Heat-bath dynamics of sequences of 4 letters with forbidden neighbours

Each site of an infinite chain holds one of a, b, c, d. There may be no string bd, cb, cc, db or dd. All allowed configurations have equal weight. At rate 1 each site is redrawn given all the others. Bound the generator's gap Δ in equilibrium.

All bounds are rounded outwards (lower ones down, upper ones up). The percentage width comes from the printed bounds, as does the percentage after “at least”, which is rounded down.

Minus the generator is H = Σhᵢ, with projectors hᵢ = 1 − (conditional average over site i). In each context, with a dot for that site, the odds of a:b:c:d are
1:1:1:1 in a·a
1:1:0:0 in a·b b·b b·c
1:1:0:1 in a·c
1:0:1:0 in a·d b·d d·a d·d
1:1:1:0 in b·a
1:0:0:1 in c·a c·c
Elsewhere its value is forced.
The moves connect all fillings of 2 or more sites, so only constants are invariant.

Path coupling gives Δ ≥ κ if a one-site difference between two copies always heals faster, by κ, than it spreads. The same update rule extends to forbidden configurations, so the copies may pass through those. The difference heals at rate 1, and spreads at the total variation by which it shifts a neighbour's law. When the site beyond is a, b, c, d, that is:
difference | left | right | worst total
a/b | 1/2, 1/3, 1/2, 1/2 | 1/4, 0, 1/3, 0 | 5/6
a/c | 1/4, 1/3, 0, 1/2 | 1/2, 1/2, 1/3, 1/2 | 1
a/d | 1/2, 1/3, 1/2, 0 | 1/2, 1/2, 2/3, 0 | 7/6
b/c | 1/3, 0, 1/2, 0 | 2/3, 1/2, 1/2, 1/2 | 7/6
b/d | 1/2, 1/2, 0, 1/2 | 1/3, 1/2, 1/2, 0 | 1
c/d | 2/3, 1/2, 1/2, 1/2 | 1/2, 0, 1/2, 1/2 | 7/6
So κ = 1 − 7/6 = −1/6, which fails.

H² is H plus anticommutators, and only nearby ones can be negative. They obey {hᵢ,hⱼ} ≥ −c(hᵢ + hⱼ), with c the largest canonical correlation below 1 between the two sites, given the rest. The leading cases, one for each nonzero value:
context | joint weights | c²
a··a | [[1,1,1,1], [1,1,1,0], [1,0,0,1], [1,0,1,0]] | 2304x³ − 976x² + 92x − 1 = 0, x = 0.292
a··b | [[1,1,0,0], [1,1,0,0], [1,0,0,0], [1,0,0,0]] | 1/4
a··d | [[1,0,1,0], [1,0,1,0], [1,0,0,0], [1,0,1,0]] | 1/8
b··a | [[1,1,1,1], [1,1,1,0], [1,0,0,1], [0,0,0,0]] | 144x² − 46x + 1 = 0, x = (23 + √385)/144
b··b | [[1,1,0,0], [1,1,0,0], [1,0,0,0], [0,0,0,0]] | 1/6
c··c | [[1,1,0,1], [0,0,0,0], [0,0,0,0], [1,0,0,0]] | 1/3
So c ≤ 0.578: H² ≥ (1 − 2c)H has coefficient −0.156 and fails.

The transfer matrix on a, b, c, d is [[1,1,1,1], [1,1,1,0], [1,0,0,1], [1,0,1,0]]. From (x + 1)(x³ − 3x² + 1) = 0 its top eigenvalue is 2.879, with left vector (1, 0.5321, 0.7422, 0.6051) and right (1, 0.8152, 0.5321, 0.5321). Unrounded, these give P(aa) = 0.161, P(ab) = 0.132, P(ac) = 0.0859, P(ad) = 0.0859, P(ba) = 0.0859, P(bb) = 0.0700, P(bc) = 0.0457, P(ca) = 0.120, P(cd) = 0.0638, P(da) = 0.0977, P(dc) = 0.0520, which add up to 1 before rounding.

Upper bounds. A test function Σₓe^(ikx)uₓ gives Δ ≤ f/S, its Dirichlet form over its variance, per site. Below, [w] is 1 where the string w occurs and 0 elsewhere. For u = [c] − [d] at k = π, f sums probability × rate × |change|² over one direction of each move that contributes: a(c→a)a 0.0561 × 1/4 × 1; a(c→a)d 0.0298 × 1/2 × 1; a(c→b)a 0.0561 × 1/4 × 1; a(d→a)a 0.0561 × 1/4 × 1; a(d→a)c 0.0298 × 1/3 × 1; a(d→b)a 0.0561 × 1/4 × 1; a(d→b)c 0.0298 × 1/3 × 1; a(d→c)a 0.0561 × 1/4 × 4; b(c→a)a 0.0298 × 1/3 × 1; b(c→a)d 0.0159 × 1/2 × 1; b(c→b)a 0.0298 × 1/3 × 1; c(d→a) 0.0638 × 1/2 × 1; d(c→a) 0.0520 × 1/2 × 1. S is the Fourier sum of the covariances at all distances, and both come from unrounded values. The best few distinct bounds from each length of string, with k the best multiple of π/2 or π/3 for each u:
u | mean | covariance at distance 0, 1, … | k | S | f | Δ ≤
[c] | 0.184 | 0.150, −0.0337, 0.0106 | π | 0.2474 | 0.1108 | 0.448
[d] | 0.150 | 0.127, −0.0224, 0.0137 | π | 0.211 | 0.0938 | 0.445
[a] − [d] | 0.315 | 0.515, −0.122, 0.0335 | π | 0.854 | 0.411 | 0.482
[c] − [d] | 0.0339 | 0.332, −0.117, 0.0391 | π | 0.686 | 0.233 | 0.340
[cd] | 0.0638 | 0.0597, −0.00407, 0.00362 | π | 0.0797 | 0.0638 | 0.801
[da] | 0.0977 | 0.0882, −0.00955, 0.00224 | π | 0.1158 | 0.08887 | 0.768
Optimizing u on 2, 3, 4, 5 sites (7, 21, 60, 173 parameters, 0.2 s) gives Δ ≤ 0.329, 0.3117, 0.3113, 0.3112 at k = π.

Lower bounds. Let εₘ be the least nonzero level of m consecutive terms with the worst fixed boundary. Terms more than 1 apart commute, so their products are ≥ 0, and ‖h‖ ≤ 1. Squaring the block and adding its translates, as Knabe did, then gives Δ ≥ (mεₘ − 1)/(m − 1). Gosset and Mozgunov's weights j(m + 1 − j) on the terms give (35/32)(ε₅ − 1/7) at m = 5. A semidefinite program also finds a γ for which H² − γH splits into positive m-term pieces and positive distant products, so Δ ≥ γ.
m | largest matrix | εₘ ≥ | that boundary | Knabe | Gosset–Mozgunov | unknowns in the program | γ | seconds
2 | 11 | 0.4226 | c…c | none | none | 21 | 0.0500 | 0.08
3 | 32 | 0.3736 | c…a | 0.0604 | 0.102 | 257 | 0.291 | 0.2
4 | 92 | 0.3656 | c…a | 0.154 | 0.197 | 2374 | 0.3100 | 4
5 | 265 | 0.3463 | c…a | 0.182 | 0.222 | – | not run | 0.2

So 0.3100 ≤ Δ ≤ 0.3112, a width of 0.39% of the upper bound. The level ε₅ exceeds Δ by at least 11%.